Ground-state bootstrap of a Kerr oscillator and one linear mode

Bosonic modes a and b have, with no cut-off on the number of quanta,
  H = a†²a² − 3a†a + 4b†b + (a†b + b†a).
Bound its lowest eigenvalue E₀ on both sides.

Bounds, including derived ones, are rounded outwards (lower ones down, upper ones up). Widths, growth factors and percentages come from the printed numbers.

H conserves a†a + b†b. Means are taken in a ground state, averaged over all phase rotations that fix H and complex conjugation, so they are real. The equations of motion are
  [a, H] = 2a†a² − 3a + b
  [b, H] = a + 4b
Stationarity, ⟨[O, H]⟩ = 0, gives
  O = a†b: −2⟨a†b†a²⟩ + ⟨a†a⟩ + 7⟨b†a⟩ − ⟨b†b⟩ = 0
No operator lowers the ground energy, so ⟨O†[H, O]⟩ ≥ 0:
  O = a: −2⟨a†²a²⟩ + 3⟨a†a⟩ − ⟨b†a⟩ ≥ 0
  O = a†: 2⟨a†²a²⟩ + ⟨a†a⟩ + ⟨b†a⟩ − 3 ≥ 0
  O = b: −⟨b†a⟩ − 4⟨b†b⟩ ≥ 0
  O = b†: ⟨b†a⟩ + 4⟨b†b⟩ + 4 ≥ 0
  O = a†a: −⟨b†a⟩ ≥ 0
  O = a†b: 2⟨a†²b†a²b⟩ − ⟨a†b†a²⟩ − 3⟨a†b†ab⟩ + ⟨b†²ab⟩ − ⟨b†a⟩ − 7⟨b†b⟩ ≥ 0

A product of two consecutive integers is nonnegative, so it may be subtracted:
  H − 0.37(a†a − 1)(a†a − 2) − 0.63(a†a − 2)(a†a − 3) = 0.26a†a + (a†b + b†a) + 4b†b − 4.52
This equals −4.52 + v†Gv, where the positive pivots of G's Gaussian elimination show that it is a sum of squares:
  v = (b, a), G = [4, 1; 1, 0.26], pivots ≈ 4.0, 0.010
So E₀ ≥ −4.52. With squares only, the optimum has ⟨(a†a − 2)(a†a − 3)⟩ = −0.11, which no whole number of quanta allows. Imposing (a†a − 1)(a†a − 2) ≥ 0 and (a†a − 2)(a†a − 3) ≥ 0, chosen near the mean number of quanta that diagonalization gives, closes 11% of its distance from the best upper bound found below.

By themselves, squares O†O with O above weight 2 add nothing, since their leading terms can't cancel. They count in the rows that impose both ⟨O†O⟩ ≥ 0 and ⟨O†[H, O]⟩ ≥ 0, which do not use the products. The weights are 1 for a and 2 for b. The table has the least and greatest ⟨H⟩ that the constraints allow, for all O up to a weight, from exactly checked semidefinite duals. The width between them is relative to 1.74, the best upper bound's gain over the best coherent state, whose energy is about −2.641.

constraints | free moments | lower | upper | width | seconds
squares only | 4 | −4.516 | none | — | 0.03
squares and such products | 4 | −4.501 | none | — | 0.04
both, weight 2 | 5 | −4.516 | −1.32 | 1.8 | 0.09
both, weight 3 | 9 | −4.415 | −3.96 | 0.26 | 0.2
both, weight 4 | 14 | −4.38303031 | −4.38303030 | 5.7×10⁻⁹ | 0.3

A trial state with 30 oscillator states a mode gives E₀ ≤ −4.38303030. With constraints left out at weight 3, each bound's distance from the opposite end of the best interval, [−4.38303031, −4.38303030], grows by the factor in brackets:

restriction | lower | upper
O above weight 2 only annihilates | −4.52 (×4.3) | −1.32 (×7.2)
O above weight 2 has at most one creation operator | −4.415 (×1.0) | −1.32 (×7.2)
no O above weight 2 mixes modes | −4.50 (×3.7) | −3.96 (×1.0)
⟨O†[H, O]⟩ ≥ 0 only to weight 2, stationarity kept | −4.50 (×3.7) | −1.32 (×7.2)
⟨O†O⟩ only to weight 2 | −4.51 (×4.0) | −3.96 (×1.0)

With ⟨H⟩ at most the trial state's energy, the constraints bound other means, beside uncertified values.

mean of | certified at weight 3 | an optimum with squares only
a†a | [1.92, 2.28] | 2.12
b†b | [0.070, 0.110] | 0.13
a†²a² | [1.8, 3.0] | 2.39
a†b + b†a | [−1.00, −0.73] | −1.06
a†b†ab | [0.068, 0.148] | not fixed

The best coherent state, rounded to a = 1.3 and b = −0.3, gives E₀ ≤ −2.633. On the Fock states |0, 2⟩, |1, 1⟩, |2, 0⟩,
  H = [8, √2, 0; √2, 1, √2; 0, √2, −4],
and the vector (0.03, −0.27, 1) gives E₀ ≤ −4.38301. The ratio ⟨a†²a²⟩/⟨a†a⟩² is in [0.34, 0.82], so the number distribution is narrower than Poisson's.